Sturmian bounds for Be₂H₆¹³⁺ as a piece of the face-centred cubic lattice

Nuclei 1–8, of charges 1, 4, 1, 1, 1, 1, 4, 1, are fixed at (0,0,1), (1,0,0), (2,0,1), (2,1,0), (2,1,2), (3,1,1), (3,2,2) and (3,3,1), in units of 0.5/√2. An electron in ℝ³, at distances r₁, …, r₈ from them, has H = −½Δ − 1/r₁ − 4/r₂ − 1/r₃ − 1/r₄ − 1/r₅ − 1/r₆ − 4/r₇ − 1/r₈ in atomic units. We enclose its ground energy E.

Bounds are rounded outwards (lower ones down, upper ones up), and the ratios Mv/v up for E's lower bound and down for its upper one. Gaps and percentages of −E come from the printed bounds.

The point group C₂ makes the sites within {1,8}, {2,7}, {3,6} and {4,5} equivalent. The table gives the distances Rᵢⱼ, the potential of the other charges Zⱼ, and ⟨H⟩ (rounded up) in each nucleus's own 1s orbital. Distances, overlaps and matrices are shown rounded, but used unrounded.
site | to 1 | to 2 | to 3 | to 4 | to 5 | to 6 | to 7 | to 8 | Σ Zⱼ/Rᵢⱼ | 1s energy
1 | 0 | 0.5 | 0.707 | 0.866 | 0.866 | 1.12 | 1.32 | 1.5 | 16.3 | −10.2
2 | 0.5 | 0 | 0.5 | 0.5 | 0.866 | 0.866 | 1.22 | 1.32 | 12.3 | −19.9
3 | 0.707 | 0.5 | 0 | 0.5 | 0.5 | 0.5 | 0.866 | 1.12 | 20.9 | −11.3
4 | 0.866 | 0.5 | 0.5 | 0 | 0.707 | 0.5 | 0.866 | 0.866 | 20.3 | −11.3
Site 2 gives E ≤ −19.9, and merging all 14 units of charge gives E ≥ −98.

In the inner product of −½Δ + k²/2, k/rᵢ = Σₙ Pᵢₙ/n, where Pᵢₙ projects on the n² Sturmians of shell n about site i (hydrogen orbitals, all with exponent k). So H ≥ −k²/2 exactly when K = Σ ZᵢPᵢₙ/n is at most k (Birman–Schwinger). Past shell N, replacing 1/n by 1/(N+1) raises K and gives a lower bound on E, while replacing it by 0 gives an upper bound. As Σₙ Pᵢₙ = 1, either leaves a finite matrix.

For N = 1, K ≤ 7 + ½Σ ZᵢPᵢ₁, and that sum's nonzero eigenvalues are those of Mᵢⱼ = S(Rᵢⱼ)Zⱼ, with the overlap S(R) = (1+kR)e^(−kR). For a positive v, the top one lies between the least and greatest (Mv)ᵢ/vᵢ (Collatz–Wielandt). At k = 9.1, S(0.5) = 0.059, S(0.707) = 0.012, S(0.866) = 0.0034 and the rest are under 0.0005. Here are M, with its columns summed over equivalent sites, and a v:
M | 1,8 | 2,7 | 3,6 | 4,5 | v | Mv/v
1 | 1.000 | 0.235 | 0.012 | 0.007 | 1 | 1.254
2 | 0.059 | 4.001 | 0.062 | 0.062 | 1 | 4.184
3 | 0.012 | 0.248 | 1.059 | 0.117 | 1 | 1.437
4 | 0.007 | 0.248 | 0.117 | 1.012 | 1 | 1.384
So K ≤ 7 + 4.184/2 ≤ 9.1, and E ≥ −41.405.
For the upper bound, K ≥ Σ ZᵢPᵢ₁. At k = 4.6, S(0.5) = 0.331, S(0.707) = 0.164, S(0.866) = 0.093, S(1.12) = 0.036, S(1.22) = 0.024, S(1.32) = 0.016 and S(1.5) = 0.0080. Here are M, with its columns summed over equivalent sites, and a v:
M | 1,8 | 2,7 | 3,6 | 4,5 | v | Mv/v
1 | 1.008 | 1.388 | 0.200 | 0.186 | 1 | 7.331
2 | 0.347 | 4.095 | 0.424 | 0.424 | 4 | 4.605
3 | 0.200 | 1.695 | 1.331 | 0.662 | 2 | 5.481
4 | 0.186 | 1.695 | 0.662 | 1.164 | 2 | 5.307
So K reaches 4.605 ≥ 4.6, and E ≤ −10.58.

More shells, with k tuned, give these bounds in interval arithmetic. Only functions invariant under C₂ are needed, as the ground state is positive.
N | functions | tail 14/(N+1) | lower | upper | gap/(−E) | time
1 | 4 | 7 | −40.6 | −11.0 | 138% | 20 ms
2 | 20 | 14/3 | −27.9 | −15.2 | 59% | 10 ms
3 | 56 | 7/2 | −23.9 | −18.3 | 26% | 20 ms
4 | 120 | 14/5 | −22.5 | −20.0 | 12% | 30 ms
6 | 364 | 2 | −21.84 | −21.17 | 3.1% | 0.1 s
8 | 816 | 14/9 | −21.70 | −21.41 | 1.3% | 0.5 s
10 | 1540 | 14/11 | −21.65 | −21.49 | 0.74% | 2.1 s
From N = 6 to 10 the gap falls like N^−2.8. The upper bound passes site 2's −19.9 by N = 4. An uncertified Ritz calculation in 416 Gaussians gives −21.59.

A cut only misprices the weight beyond it. Here, uncertified, are the N = 10 trial state's weights ⟨Pᵢₙ⟩ in percent, the Gaussians' ⟨1/rᵢ⟩ = −∂E/∂Zᵢ, and the same derivative of the N = 2 lower bound.
site | n=1 | 2 | 3 | 4 | 5 | n>5 | ⟨1/rᵢ⟩ | at N=2
1 | 3.6 | 17.0 | 27.2 | 18.3 | 13.3 | 20.6 | 1.33 | 2.43
2 | 30.5 | 17.6 | 13.9 | 13.1 | 11.0 | 13.9 | 2.24 | 4.52
3 | 16.7 | 34.2 | 24.7 | 13.6 | 4.3 | 6.5 | 2.00 | 2.50
4 | 14.7 | 33.5 | 27.0 | 14.0 | 4.3 | 6.5 | 1.94 | 2.49
So ⟨−½Δ⟩ ≈ −21.59 + 2×1.33 + 8×2.24 + 2×2.00 + 2×1.94 ≈ 6.9. Cutting only some sites from 8 shells to 2 drops the lower bound from −21.70 to −24.29 for {2,7} (12% of −E), −22.44 for {1,8} (3.4%), −22.08 for {3,6} (1.8%) and −22.08 for {4,5} (1.8%).

Taking one nucleus away, with the others fixed, releases its repulsion less the rise in E:
removed | N | new E | repulsion lost | net energy released
1 | 7 | [−20.56, −20.17] | [16.30, 16.31] | [14.82, 15.38]
2 | 7 | [−17.34, −17.06] | [49.32, 49.33] | [44.73, 45.18]
3 | 7 | [−19.98, −19.50] | [20.92, 20.93] | [18.77, 19.42]
4 | 7 | [−20.01, −19.54] | [20.34, 20.35] | [18.23, 18.87]
Losing nucleus 2 provably releases most among these.